Closed-form bounds for a C₂₃H₁₇ radical with four hexagons in the Hubbard model

The molecule is C₂₃H₁₇, with the SMILES [CH2]c1cc2ccc(C=Cc3ccccc3)cc2c2ccccc12. Its 23 carbons, numbered in that order, have one π orbital each, and the 26 bonds are 1–2–…–15, 16–17–…–23, 2–23, 4–17, 7–16, 10–15 and 18–23. The Hamiltonian is H = −t Σ hᵢⱼ + U Σ nᵢ↑nᵢ↓, where hᵢⱼ = Σσ (c†ᵢσ cⱼσ + h.c.) hops along a bond. Here t = 1 and U = 2, so energies are in units of t.

We bracket E₀, the lowest energy of this finite lattice model with 23 π electrons, from the bond graph and its spectrum. Working figures are rounded, while bounds come from interval arithmetic.

Bounds are rounded outwards (lower ones down, upper ones up), and working figures to the nearest. Gaps and percentages come from the printed bounds.

The graph is bipartite, with the 12 atoms 1, 3, 5, 7, 9, 11, 13, 15, 17, 19, 21 and 23 on one sublattice and 11 on the other, so by Lieb's theorem the ground state has spin 1/2. Its adjacency matrix A has one zero eigenvalue, and the others are ±x, where y = x² solves y¹¹ − 26y¹⁰ + 289y⁹ − … − 252 = 0. So x = 2.482, 2.175, 2.019, 1.717, 1.530, 1.297, 1.210, 1, 0.850, 0.761 and 0.546. Dropping the repulsion gives E₀ ≥ −2Σx ≥ −31.174.

At half filling the repulsion equals Σ(nᵢ − 1)². Shared equally among each atom's bonds, it leaves 26 dimers, whose lowest states are singlets at w/2 − √(w²/4 + 4), with w the mean of 2/degree over the two ends.

degrees | bonds | w | energy ≥
1 and 3 | 1 | 4/3 | −1.4416
2 and 2 | 9 | 1 | −1.5616
2 and 3 | 12 | 5/6 | −1.6263
3 and 3 | 4 | 2/3 | −1.6943

These add up to −41.7888, worse than dropping the repulsion. Give each atom all of its repulsion and half of each hop. Its d neighbours act as one orbital with hopping √d/2, so that star's lowest energy is 0.5 − √(0.25 + d). With one of degree 1, 15 of degree 2 and seven of degree 3, E₀ ≥ −0.6181 − 15×1.0000 − 7×1.3028 = −24.7377.

Langer and Mattis's bound splits H − 11.5 by spin, into two copies of Tσ + 0.5Σsᵢ(nᵢσ − ½), where Tσ is one spin's hopping and sᵢ = 2nᵢ,−σ − 1 = ±1 is conserved. With s the diagonal matrix of those signs, each is at least −½tr√(A² + 0.25 − 0.5(As + sA)). Changing sign on one sublattice reverses only the last term, so by concavity it can be dropped:
E₀ ≥ 11.5 − tr√(A² + 0.25) ≈ 11.5 − 2(2.532 + 2.232 + 2.080 + 1.788 + 1.610 + 1.390 + 1.309 + 1.118 + 0.986 + 0.911 + 0.740) − 0.5 = −22.392, and the certified bound is E₀ ≥ −22.392.

For upper bounds, let the two spins fill the negative levels of −A with opposite staggered potentials ±Δ. At Δ = 0.2, with ω = √(x² + Δ²), each eigenvalue ±x contributes −x²/ω to the hopping energy and Δ/ω to the total staggered moment.

x | eigenvalues | ω | x²/ω | Δ/ω
2.482 | 2 | 2.490 | 2.474 | 0.080
2.175 | 2 | 2.184 | 2.166 | 0.092
2.019 | 2 | 2.029 | 2.009 | 0.099
1.717 | 2 | 1.729 | 1.705 | 0.116
1.530 | 2 | 1.543 | 1.517 | 0.130
1.297 | 2 | 1.312 | 1.282 | 0.152
1.210 | 2 | 1.226 | 1.194 | 0.163
1.000 | 2 | 1.020 | 0.980 | 0.196
0.850 | 2 | 0.873 | 0.828 | 0.229
0.761 | 2 | 0.787 | 0.736 | 0.254
0.546 | 2 | 0.581 | 0.513 | 0.344
0.000 | 1 | 0.200 | 0.000 | 1.000

The hopping energy is −30.808, and the moment per atom is m = 0.2048. Each atom's double occupancy is (1 − mᵢ²)/4, and uneven moments only lower the total, so this spin-density wave's repulsion is at most 11.5(1 − m²) ≈ 11.018, and E₀ ≤ −19.789. A self-consistent unrestricted determinant reaches −19.907, with |n↑ − n↓| = 0.69 (1), 0.41 (3), 0.25 (9), 0.23 (2), 0.22 (8), 0.20 (5), 0.19 (16), 0.17 (6), 0.15 (7, 17), 0.14 (4), 0.12 (22), 0.11 (11, 15, 19, 23), 0.10 (13, 18, 20, 21), 0.08 (10) and 0.07 (12, 14) on the atoms in brackets.

A product of singlets puts the six-electron ground state on the hexagons {4, 5, 6, 7, 16, 17}, {10, 11, 12, 13, 14, 15} and {18, 19, 20, 21, 22, 23} (at most −5.4094 each) and the two-electron one on 2–3 and 8–9 (1 − √5 = −1.2361 each), and leaves one electron on atom 1. The other six bonds average to zero, so E₀ ≤ −18.700.

With the unrestricted determinant, −22.392 ≤ E₀ ≤ −19.907, a gap of 12% of that state's binding energy from separate atoms. Redoing the closed-form constructions at other U gives:

U | E₀ ≥ | ≤ spin-density wave | ≤ product of singlets | gap to the best of these
0.5 | −28.572 | −28.304 | −25.356 | 0.95%
1 | −26.257 | −25.441 | −22.926 | 3.2%
4 | −16.935 | −11.952 | −12.662 | 34%
8 | −10.963 | −6.353 | −7.088 | 55%
16 | −6.164 | −3.230 | −3.673 | 68%